The quadrupole polarizability of a harmonic well with a repulsive 1/r² core, in three dimensions

One particle moves in the 3D continuum with H = −½∇² + V and V = 21/r² + r²/2. The positive function ψ = r⁶ exp(−r²/2) solves Hψ = Eψ with E = 15/2, and so is the ground state. For W = r² P₂(cos θ), bound α = 2⟨Wψ|(H − E)⁻¹|Wψ⟩/⟨ψ|ψ⟩ from both sides, using only averages in ψ. Bounds are rounded outwards. Widths are taken from the printed bounds; other table entries, intermediate steps and diagnostics use unrounded values.

As an exception, percentages come from the printed numbers.

The density ψ² has ⟨r²⟩ = 15/2, ⟨r⁴⟩ = 255/4 and ⟨r⁶⟩ = 4845/8. With u = rψ′/ψ, ⟨u²r²⟩ = 885/8, ⟨u²r⁴⟩ = 22185/16 and ⟨u²r⁶⟩ = 595935/32, and by parts ⟨2urᵏ⟩ = −(k + 3)⟨rᵏ⟩. The angular factor Y = P₂(cos θ) has mean square 1/5, and −r²∇²Y = 6Y.

For a trial response Fψ, the energy above E is ½⟨|∇F|²⟩, so Hylleraas's principle reads α ≥ ⟨4FW − |∇F|²⟩. With F = f(r)Y this is (1/5)⟨4fr² − f′² − 6f²/r²⟩. The best multiple of r² gives Kirkwood's α ≥ (1/5)×(255/2)²/75 = 867/20 = 43.35. Adding r⁴ gives the matrix [75, 1785/2; 1785/2, 53295/4] and source v = (255/2, 4845/4), so f = 323r²/106 − 6r⁴/53 and α ≥ (1/5)×(53295/212) = 10659/212 ≈ 50.278.

From above, take any flow J that carries the induced charge, −∇·(ψ²J) = 2ψ²W. Then ⟨4FW − |∇F|²⟩ = ⟨|J|² − |J − ∇F|²⟩, so α ≤ ⟨|J|²⟩ (Thomson's principle), with no need for a gap. For J = aY r̂ + br∇Y, any a(r) fixes 6b = 2r³ + ra′ + (2 + 2u)a, and α ≤ (1/5)⟨a² + 6b²⟩. A purely angular flow gives α ≤ (2/15)⟨r⁶⟩ = 323/4 = 80.75. For a = cr, the bound is (1/30)[4845/2 − 2×510c + Bc²], with B = 4×(885/8) − 15×(15/2) = 330. At c = 17/11 it is α ≤ 2397/44 ≈ 54.48. Two terms have B = [330, 3315; 3315, 38760] and the source 4v, so a = 323r/157 − 8r³/157 and α ≤ 33915/628 ≈ 54.005.

With n terms on each side (powers 2, 4, 6, 8, … in f, and one lower in a):
n | ms | α ≥ | α ≤ | width/α
1 | 0.6 | 43.3 | 54.5 | 21%
2 | 1 | 50.2 | 54.1 | 7.2%
3 | 3 | 52.5 | 53.9 | 2.6%
4 | 7 | 53.28 | 53.87 | 1.1%
6 | 18 | 53.71 | 53.85 | 0.26%
8 | 32 | 53.800 | 53.840 | 0.074%
12 | 76 | 53.8328 | 53.8384 | 0.010%

Before rounding, the width is exactly ⟨|J − ∇F|²⟩. The flow accounts for 5.9% of it at n = 1 and 6.8% at n = 2. Kirkwood's value, 867/20, is 19% too low. Read backwards with the last row, Unsöld's α ≤ 2⟨W²⟩/Δ limits the gap Δ from E to this channel's spectrum to at most 0.4737.